Lower bounds from smaller clusters, for charges (+3, +2, −2, −3) of masses (10, 3, 1.5, 1) in a plane

Four point charges move in a continuous plane, with H = Σ pᵢ²/2mᵢ + Σᵢ<ⱼ qᵢqⱼ/rᵢⱼ and ħ = 1. Particles 1 to 4 have charges +3, +2, −2, −3 and masses 10, 3, 1.5, 1. E is the bottom of the spectrum, at zero total momentum. Labels such as 13 name groups of particles. Bound E by splitting H.

Bounds are rounded outwards (lower ones down, upper ones up), with each ν in the sums over pairs rounded down. Gaps, and percentages of them, come from the printed numbers.

If H is split into pieces, E is at least the sum of their ground energies. An attraction −g/r with kinetic energy νk²/2, where the momentum k is conjugate to the separation, has the ground energy −2g²/ν. An isolated pair has ν = 1/mᵢ + 1/mⱼ:
attracting pairs | g | ν | energy alone
13 | 6 | 23/30 | −93.91
14 | 9 | 1.1 | −147.3
23 | 4 | 1 | −32
24 | 6 | 4/3 | −54

Drop the repulsions (12, 34) and divide each particle's kinetic energy equally among its attractions. Rounded down, the pairs get ν₁₃ = 0.3833; ν₁₄ = 0.55; ν₂₃ = 0.5; ν₂₄ = 2/3, so E ≥ −2[36/0.3833 + 81/0.55 + 16/0.5 + 36/(2/3)] ≥ −654.39. Better, particle 1 gives 0.47 to 13 and 0.53 to 14; 2 gives 0.38 to 23 and 0.62 to 24; 3 gives 0.69 to 13 and 0.31 to 23; 4 gives 0.7 to 14 and 0.3 to 24. Then ν₁₃ = 0.507; ν₁₄ = 0.753; ν₂₃ = 1/3; ν₂₄ = 0.5066, and E ≥ −2[36/0.507 + 81/0.753 + 16/(1/3) + 36/0.5066] ≥ −595.28.

At zero total momentum p₁ can be eliminated, and any combination Σcₙpₙ with cⱼ − cᵢ = 1 (and c₁ = 0) is conjugate to the separation of i and j. A semidefinite program picks
k₁₃ = 0.256p₂ + p₃ + 0.104p₄, ν₁₃ = 0.621
k₁₄ = 0.268p₂ + 0.109p₃ + p₄, ν₁₄ = 0.912
k₂₃ = −0.502p₂ + 0.498p₃ − 0.102p₄, ν₂₃ = 0.506
k₂₄ = −0.516p₂ − 0.105p₃ + 0.484p₄, ν₂₄ = 0.748
To three decimals, Σνk² is 0.433p₂² + 0.766p₃² + 1.099p₄² + 0.199p₂·p₃ + 0.2p₂·p₄ + 0.201p₃·p₄, and twice the kinetic energy is 0.433p₂² + 0.767p₃² + 1.1p₄² + 0.2p₂·p₃ + 0.2p₂·p₄ + 0.2p₃·p₄. Unrounded, the latter minus the former is positive semidefinite. So E ≥ −2[36/0.621 + 81/0.912 + 16/0.506 + 36/0.748] ≥ −453.08.

A triple can also keep part of a repulsion. Each takes a positive part of the kinetic form, which fixes its three ν (rounded here, with their shares of the isolated values; the rest of each is spent in triples that lack that pair). Its energy is at least inf (hφ)/φ for its Hamiltonian h and any φ > 0 (Barta). Here log φ is a polynomial of 255 terms in compactified distances, and Bernstein expansions verify the infimum. With optimized shares:
134: potential −4.44/r₁₃ − 4.68/r₁₄ + 5.4/r₃₄, with ν₁₃ = 0.4619 (60%), ν₁₄ = 0.4939 (45%), ν₃₄ = 0.5451 (33%). Its pair 14 alone would have −88.69, and the triple is above −90.196.
234: potential −0.84/r₂₃ − 0.48/r₂₄ + 0.6/r₃₄, with ν₂₃ = 0.15205 (15%), ν₂₄ = 0.08601 (6.5%), ν₃₄ = 0.02336 (1.4%). Its pair 23 alone would have −9.281, and the triple is above −10.333, by a smaller φ of 71 terms.
123: potential −1.56/r₁₃ − 3.16/r₂₃ + 1.74/r₁₂, with ν₁₃ = 0.2724 (36%), ν₂₃ = 0.6055 (61%), ν₁₂ = 0.0950 (22%). Its pair 23 alone would have −32.98, and the triple is above −37.402.
124: potential −4.32/r₁₄ − 5.52/r₂₄ + 4.26/r₁₂, with ν₁₄ = 0.5969 (54%), ν₂₄ = 0.9975 (75%), ν₁₂ = 0.1358 (31%). Its pair 14 alone would have −62.53, and the triple is above −84.961.
So E ≥ −90.196 − 10.333 − 37.402 − 84.961 ≥ −222.90.

From above, 200 correlated Gaussians give E ≤ −193.81, in ball arithmetic. Relative to that energy:
pieces | E ≥ | gap | seconds
pairs, equal shares | −654.39 | 238% | –
pairs, tuned shares | −595.28 | 207% | –
pairs, mixed momenta | −453.08 | 134% | 0.02
triples | −222.90 | 15% | 250
Thus −222.90 ≤ E ≤ −193.81, from the row for triples. Triples close 89% of the gap that pairs leave.

The rest is uncertified. The triples' own trial energies add up to −218.57, so up to about 15% of their gap comes from bounding them, and the rest from the splitting. With the repulsions dropped, the best triples would give about −429. In the Gaussian state the repulsion is 66.0 (12) and 71.4 (34), or 53% of the pairs' gap of 259.27. Each triple's mean in that state exceeds its bound. The last column is the loss, relative to |E|, of the best splitting without that triple and its copies.
triple | mean | excess, over all copies | loss without it
134 | −79.030 | 11.166 | 25%
234 | −5.710 | 4.623 | 0.51%
123 | −31.875 | 5.527 | 5.0%
124 | −77.196 | 7.765 | 29%

The relaxations' optimal ⟨1/r⟩, beside the Gaussian state's:
pairs | coupling | pairs' optimum | triples' optimum | Gaussians
12 | +6 | dropped | 11 | 11.0
13 | −6 | 38.6 | 22 | 21.1
14 | −9 | 39.5 | 27 | 28.1
23 | −4 | 31.6 | 18 | 14.7
24 | −6 | 32.1 | 18 | 14.4
34 | +6 | dropped | 8.3 | 11.9